Bound states of a network with four attractive vertices and one lead

The wires are AB, AC, BD, CE, DF, EF of length 1; BC of length 2. A half-infinite lead starts at A. A continuous ψ has the energy ∫ψ′² + Σαψ(vertex)², with α = −3 at C and E; α = −2 at A and F; α = 0 at B; α = 2 at D. Count the levels λ = −κ² below the continuum, and bound them.

Bounds on λ and κ are rounded outwards (lower ones down, upper ones up), and for the supersolution κ coth κℓ is rounded down and κ/sinh κℓ up. Percentages and factors come from the printed bounds, and are rounded up.

For given vertex values, named after the vertices, the least energy is approached with ψ linear on the wires and nearly constant on the leads:

5B²/2 − C²/2 + 4D² − E² − 2AB − 2AC − BC − 2BD − 2CE − 2DF − 2EF
= 4(D − B/4 − F/4)² − (E + C + F)² + (3/4)(F − B/3 + 4C/3)² + (13/6)(B − 6A/13 − C/13)² − (6/13)(A + 7C/3)² + (5/3)C².

With two negative squares, there are exactly two negative levels.

Cutting every wire at its midpoint lowers all levels, and forcing ψ = 0 at a vertex's neighbours raises the lowest. Either way, each attractive vertex is left at the centre of a star, whose κ solves one equation.

vertex | cut star | pinned star
A | κ[1 + 2 tanh(κ/2)] = 2, κ ≤ 1.028 | unbound: Σ1/ℓ = 2 ≥ 2
C | κ[2 tanh(κ/2) + tanh(κ)] = 3, κ ≤ 1.421 | κ[2 coth(κ) + coth(2κ)] = 3, κ ≥ 0.631
E | κ[2 tanh(κ/2)] = 3, κ ≤ 1.981 | κ[2 coth(κ)] = 3, κ ≥ 1.28
F | κ[2 tanh(κ/2)] = 2, κ ≤ 1.544 | unbound: Σ1/ℓ = 2 ≥ 2

So −3.93 ≤ λ₁ ≤ −1.63.

For given vertex values, the least energy plus κ²∫ψ² is a quadratic form. Its matrix Q has the diagonal α + κ×(leads) + Σκ coth κℓ and the off-diagonals −κ/sinh κℓ. At κ = 1.64, (κ coth κℓ, κ/sinh κℓ) is (1.768, 0.662) for ℓ = 1; (1.644, 0.124) for ℓ = 2. Rounded down and applied to (4, 2, 17, 3, 50, 23), Q gives

A: 3.176×4 − 0.662×(2 + 17) = 0.126
B: 5.180×2 − 0.662×(4 + 3) − 0.124×17 = 3.618
C: 2.180×17 − 0.662×(4 + 50) − 0.124×2 = 1.064
D: 5.536×3 − 0.662×(2 + 23) = 0.058
E: 0.536×50 − 0.662×(17 + 23) = 0.32
F: 1.536×23 − 0.662×(3 + 50) = 0.242

Such a positive vector with no negative row (a supersolution) makes Q positive semidefinite, so λ₁ ≥ −2.6896. In general Q has one negative pivot for each level below −κ². Take the pivots from A to F.

At κ = 1.633 they are 3.16, 5.02, 2.01, 5.44, 0.306, 0.0013, and at 1.632 the negative one is F's −0.012, so −2.6667 ≤ λ₁ ≤ −2.6634.
At κ = 0.897 they are 1.41, 2.91, −0.340, 4.44, 1.67, 0.0032, and at 0.896 the negative ones are C's −0.34 and F's −0.0044, so −0.8047 ≤ λ₂ ≤ −0.8028.

Against those upper bounds, κ² of the deepest cut stars overstates the binding energies by at most 48% and a factor of 3.0, and the supersolution, with κ set just above the numerical ground state's, overstates the first by at most 0.99%.

With R the inverse of the zero-energy form's matrix, changing one α by −1/Rᵥᵥ makes that form singular, and a level passes through zero.

vertex | α | Rᵥᵥ | the count becomes
A | −2 | 11/10 | 3 for α < −32/11 ≈ −2.91
B | 0 | 3/5 | 3 for α < −5/3
C | −3 | 3/5 | 3 for α < −14/3
D | 2 | 3/5 | 3 for α < 1/3
E | −3 | 3/5 | 3 for α < −14/3
F | −2 | 3 | 3 for α < −7/3